Ground-state bootstrap of a Fermi–Pasta–Ulam–Tsingou chain with fixed ends

On the whole of ℝ², with ħ = 1, H = ½(p_x² + p_y²) + V and
  V = −[x² + (y − x)² + y²] + [x⁴ + (y − x)⁴ + y⁴].
Bound the ground energy E₀ on both sides.

Bounds, including derived ones, are rounded outwards (lower ones down, upper ones up). Widths, growth factors and percentages come from the printed numbers, and keep two significant digits.

Expanded, V = 2x⁴ − 4x³y + 6x²y² − 4xy³ + 2y⁴ − 2x² + 2xy − 2y². The ground state is invariant under (x, y) → (−x, −y) and (x, y) → (y, x). The partial derivatives of V are
  V_x = 8x³ − 12x²y + 12xy² − 4y³ − 4x + 2y
  V_y = −4x³ + 12x²y − 12xy² + 8y³ + 2x − 4y
Stationarity, ⟨[H, O]⟩ = 0, gives
  O = xp_x: ⟨p_x²⟩ = 8⟨x⁴⟩ − 12⟨x³y⟩ + 12⟨x²y²⟩ − 4⟨xy³⟩ − 4⟨x²⟩ + 2⟨xy⟩
So E₀ = ⟨ε⟩, with ε = 6x⁴ − 12x³y + 18x²y² − 12xy³ + 6y⁴ − 4x² + 4xy − 4y².

Every state has ⟨O†O⟩ ≥ 0, and the ground state also has ⟨O†[H, O]⟩ ≥ 0, as O cannot lower its energy. For O = ∂_x + W, with a polynomial W, these are ⟨P⟩ ≥ 0 and ⟨N⟩ ≥ 0, where
  P = xV_x + W² − W_x, N = ½V_xx − 2WV_x + 0.5|∇W|², and likewise in the other variables.

From below:
  O = ∂_x + 1.3x − 0.3y: P₁ = 8x⁴ − 12x³y + 12x²y² − 4xy³ − 2.31x² + 1.22xy + 0.09y² − 1.3
  O = ∂_y − 0.3x + 1.3y: P₂ = −4x³y + 12x²y² − 12xy³ + 8y⁴ + 0.09x² + 1.22xy − 2.31y² − 1.3
  ε − 0.5P₁ − 0.5P₂ = 2x⁴ − 4x³y + 6x²y² − 4xy³ + 2y⁴ − 2.89x² + 2.78xy − 2.89y² + 1.3
This equals 0.15 + vᵀGv, where the positive pivots of G's Gaussian elimination show that it is a sum of squares:
  v = (y², xy, x², 1), G = [2, −2, 1.9, −1.445; −2, 2.2, −2, 1.39; 1.9, −2, 2, −1.445; −1.445, 1.39, −1.445, 1.15], pivots ≈ 2.0, 0.20, 0.15, 0.022
Hence E₀ ≥ 0.15.

From above:
  O = ∂_x + 3.5x − 0.3y: N₃ = −56x⁴ + 88.8x³y − 91.2x²y² + 35.2xy³ − 2.4y⁴ + 40x² − 28.4xy + 7.2y² + 4.17
  O = ∂_y − 0.3x + 3.5y: N₄ = −2.4x⁴ + 35.2x³y − 91.2x²y² + 88.8xy³ − 56y⁴ + 7.2x² − 28.4xy + 40y² + 4.17
  −ε − 0.12N₃ − 0.12N₄ = 1.008x⁴ − 2.88x³y + 3.888x²y² − 2.88xy³ + 1.008y⁴ − 1.664x² + 2.816xy − 1.664y² − 1.0008
This equals −1.85 + vᵀGv:
  v = (y², xy, x², 1), G = [1.008, −1.44, 0.7, −0.832; −1.44, 2.488, −1.44, 1.408; 0.7, −1.44, 1.008, −0.832; −0.832, 1.408, −0.832, 0.8492], pivots ≈ 1.0, 0.43, 0.073, 0.038
Hence E₀ ≤ 1.85.

Give weight 1 to x and y and weight 2 to each momentum. Both conditions, for all O up to a total weight, and stationarity, for products of two such O, form a semidefinite program in the moments. Its least and greatest ⟨H⟩ bound E₀, and its duals are checked exactly. The width between the bounds is relative to the zero-point energy, E₀ − min V ≈ 1.38.

constraints | free moments | lower | upper | width | seconds
⟨V⟩ with position moments only | 5 | −0.5001 | none | — | 0.02
weight 2, without ⟨O†[H, O]⟩ ≥ 0 | 5 | 0.24 | none | — | 0.02
weight 2 (8 operators) | 5 | 0.24 | 1.55 | 0.95 | 0.03
weight 3 (16 operators) | 10 | 0.864 | 1.05 | 0.13 | 0.05
weight 4 (30 operators) | 16 | 0.876725 | 0.8806 | 0.0028 | 0.09
weight 5 (50 operators) | 25 | 0.87677408 | 0.876786 | 8.6×10⁻⁶ | 0.2
weight 6 (80 operators) | 35 | 0.87677446 | 0.87677455 | 6.5×10⁻⁸ | 0.8

Trial states give E₀ ≤ 1.08 (Hartree product) and E₀ ≤ 0.87677448 (44 oscillator states a variable). The bootstrap's upper bound passes the first at weight 3.

With constraints left out at weight 4, each bound's distance from the opposite end of the best interval, [0.87677446, 0.87677448], grows by the factor in brackets:

restriction | lower | upper
no product of two momenta | 0.87607 (×14) | 0.8810 (×1.1)
no O above weight 2 mixes variables | 0.808 (×1400) | 1.05 (×45)
⟨O†O⟩ only without momenta | 0.46 (×8400) | 0.958 (×21)
⟨O†[H, O]⟩ ≥ 0 only to weight 3, stationarity kept | 0.864 (×260) | 1.05 (×45)
⟨O†O⟩ only to weight 3 | 0.8674 (×190) | 0.931 (×14)

The same constraints bound other means. The further columns are uncertified.

mean of | certified at weight 4 | a loose optimum at weight 2, without ⟨O†[H, O]⟩ ≥ 0 | Hartree product state
x² | [0.3227, 0.3241] | 0.42 | 0.25
xy | [0.1138, 0.1150] | 0.11 | 0 within 10⁻⁴
x⁴ | [0.2733, 0.2744] | 0.29 | 0.16
p_x² | [0.9395, 0.9419] | 0.65 | 1.04

The covariance of x and y is in [0.1138, 0.1150], so they are correlated. The variance of x is at least 0.322, so the dipole sum rule makes its polarizability at least 4 × 0.322² ≥ 0.414. A Gaussian with variances 0.24 and 0.24 gives E₀ ≤ 1.119, above the best upper bound by 18% of the zero-point energy.